Delsarte–Yudin and Cohn–Woo three-point bounds for 42 particles on the sphere S¹² with the Riesz repulsion 1/r^(3/2)

N = 42 classical particles lie on the unit sphere in ℝ¹³, and r is the chord between two. The energy E sums 1/r^(3/2) over all 861 pairs, and E₀ is its minimum.

Bounds are rounded outwards (lower ones down, upper ones up). The percentages that pairs and triples leave or close come from the printed bounds.

With t = x·y = 1 − r²/2, a pair has f(t) = 1/(2 − 2t)^(3/4). The zonal polynomials of S¹² are P₁ = t, P₂ = (13t² − 1)/12, P₃ = (5t³ − t)/4, P₄ = (85t⁴ − 30t² + 1)/56, … By the addition theorem, each structure factor S_k = 1 + (1/21) Σ_pairs P_k(t) is a sum of squares. For h = Σ c_k P_k,
E = 882 c₀ − 21 h(1) + Σ_pairs (f − h) + 21 Σ_(k≥1) c_k S_k,
so E₀ ≥ 882 c₀ − 21 h(1) if h ≤ f and c₁, c₂, … ≥ 0.

Where should h touch f? The uniform moments are ⟨t^j⟩ = 0, 1/13, 0, 1/65, … If S₁ to S_m vanished, a particle's 41 partners would have Σ t^j = 42⟨t^j⟩ − 1 = −1, 29/13, −1, −23/65, … up to j = m. Rule m, the Gauss or Radau quadrature for these sums, puts w partners at each root t of a polynomial. As f's derivatives are nonnegative, its Hermite interpolant there is an h ≤ f. Each has c_k ≥ 0, and proves E₀ ≥ 21 Σ w f. The last column is the rule's own 1 + Σ w P_(m+1)(t), which no real configuration can make negative. All entries are calculated from the unrounded t and w.
m | polynomial | t (w) | f(t) | lower bound | S_(m+1)
1 | 41t + 1 | −0.024 (41) | 0.5840 | 502.7 | −2.4
2 | (t + 1)(65t − 2) | −1 (2.19), 0.031 (38.81) | 0.3536, 0.6087 | 512.33 | −1.5
3 | 91t² + 39t − 4 | −0.514 (7.51), 0.086 (33.49) | 0.4356, 0.6358 | 515.856 | 1.3
At m = 4, the rule has a root outside (−1, 1). Rule 3 has S₅ = 1.4, S₆ = 0.81, S₇ = 0.89, S₈ = 1.1, S₉ = 1.0, and nothing negative up to k = 16, so by duality those degrees add nothing.

For an explicit h of degree 3, round the nodes to −0.5, −0.5, 0.1, 0.1 (doubled where h is tangent). Calculated unrounded and shown to 6 decimals, f's divided differences are
order 0: 0.438691, 0.438691, 0.643496, 0.643496
order 1: 0.219346, 0.341341, 0.536246
order 2: 0.203325, 0.324843
order 3: 0.202531
h = 0.438691 + 0.219346(t + 0.5) + 0.203325(t + 0.5)² + 0.202531(t + 0.5)²(t − 0.1)
= 0.594132 + 0.45305t + 0.385602t² + 0.202531t³
= 0.623794 + 0.493556 P₁ + 0.355941 P₂ + 0.162024 P₃.
Here f − h = (t + 0.5)²(t − 0.1)² f⁽⁴⁾(ξ)/24 ≥ 0, h(1) = 1.635315 and E₀ ≥ 515.84.

Could real particles follow rule 3? Call its shells A, B. The polynomials ℓ_a = Σ ℓ_ak P_k that are 1 on shell a and 0 on the others are 0.1426 − 1.6678 P₁, 0.8574 + 1.6678 P₁. Sums of their products would be uniform averages, so a pair in shell c, at t, would carry 42 Σ ℓ_ak ℓ_bk P_k(t)/n_k − ℓ_a(1)δ_bc − ℓ_b(1)δ_ac triangles with the other sides a and b, where n_k = 1, 13 counts harmonics. The table uses the unrounded t and ℓ.
ab on c | Gram determinant | count
AA on A | −0.065 | −0.715
AB on A | 0.509 | 7.23
BB on A | 0.714 | 26.255
AA on B | 0.509 | 1.623
AB on B | 0.714 | 5.892
BB on B | 0.979 | 26.593
The count is negative for AA on A. About one particle, each of its B partners would see others at azimuthal cosines −0.525 (×5.892), 0.079 (×26.593), so (from the unrounded values) their structure factors on S¹¹ would start 0, 0, 0.2, 1.33, 1.36, 0.8.

For three distinct particles x, y, z let u = x·y, v = x·z, p = y·z − uv and q = (1 − u²)(1 − v²). The zonal polynomials of the azimuths about x become Q₀ = 1, Q₁ = p, Q₂ = (12p² − q)/11, Q₃ = (14p³ − 3pq)/11, Q₄ = (224p⁴ − 84p²q + 3q²)/143, Q₅ = (288p⁵ − 160p³q + 15pq²)/143, … Averaged over triples, M_k[i, j] = 40⟨u^i v^j Q_k⟩ + ⟨u^(i+j) (1 − u²)^k⟩ is positive semidefinite, by the same addition theorem, and the Gram determinant requires q ≥ p². A semidefinite program adds this up to total degree D, and interval arithmetic verifies its bound.
D | moments | nearest shells t (w) with w > 0.06, uncertified | lower bound | seconds
6 | 22 | −1 (0.1), −0.51 (7.3), −0.01 (4.2), 0.1 (29.4) | 515.932 | 0.09
8 | 40 | −0.59 (4.3), −0.29 (4.7), 0.09 (31.7), 0.42 (0.3) | 516.259 | 0.6
10 | 66 | −0.61 (3.9), −0.42 (1.8), −0.02 (19.9), 0.16 (15.4) | 516.354 | 1.0
12 | 101 | −0.58 (5.3), 0 (24.6), 0.19 (11.1) | 516.375 | 3.3
14 | 146 | −0.58 (5.3), 0 (24.6), 0.19 (11.1) | no gain | 1.9
16 | 203 | −0.58 (5.3), 0 (24.6), 0.19 (11.1) | no gain | 9.5

The best of 1000 numerical descents has, numerically, 7 kinds of site, with t from −0.781 to 0.293. Its verified energy gives 516.375 ≤ E₀ ≤ 516.551. Random positions average 544.17, so the correlation energy (the amount that the upper bound saves) is 27.62. Pairs alone leave 2.5% of the correlation energy. Triples close 10.9% of that at D = 6, 58.0% at D = 8, 71.7% at D = 10, 74.7% at D = 12, 74.7% at D = 14 and 74.7% at D = 16, leaving 0.64%.

At D = 8 the gain over pairs (uncertified) falls to 49% without M₀, 22% without M₁ and 56% without M₂. It stays above 95% without any one of q ≥ p², M₃ and M₄. At D = 12, S₁ to S₅ are 0, 0.0018, 0, 1.5, 1.2 in the relaxed optimum (where 0 means under 10⁻⁴) and 2.5×10⁻⁸, 0.0042, 0.0045, 1.6, 1.1 in the trial. On the trial, the certificate's slack comes from penalized triangles (62%), M₂ (17%), M₃ (14%) and smaller terms (7%). No pair's slack can exceed the gap, so interval bounds on it show that a ground state has every r ≥ 0.46.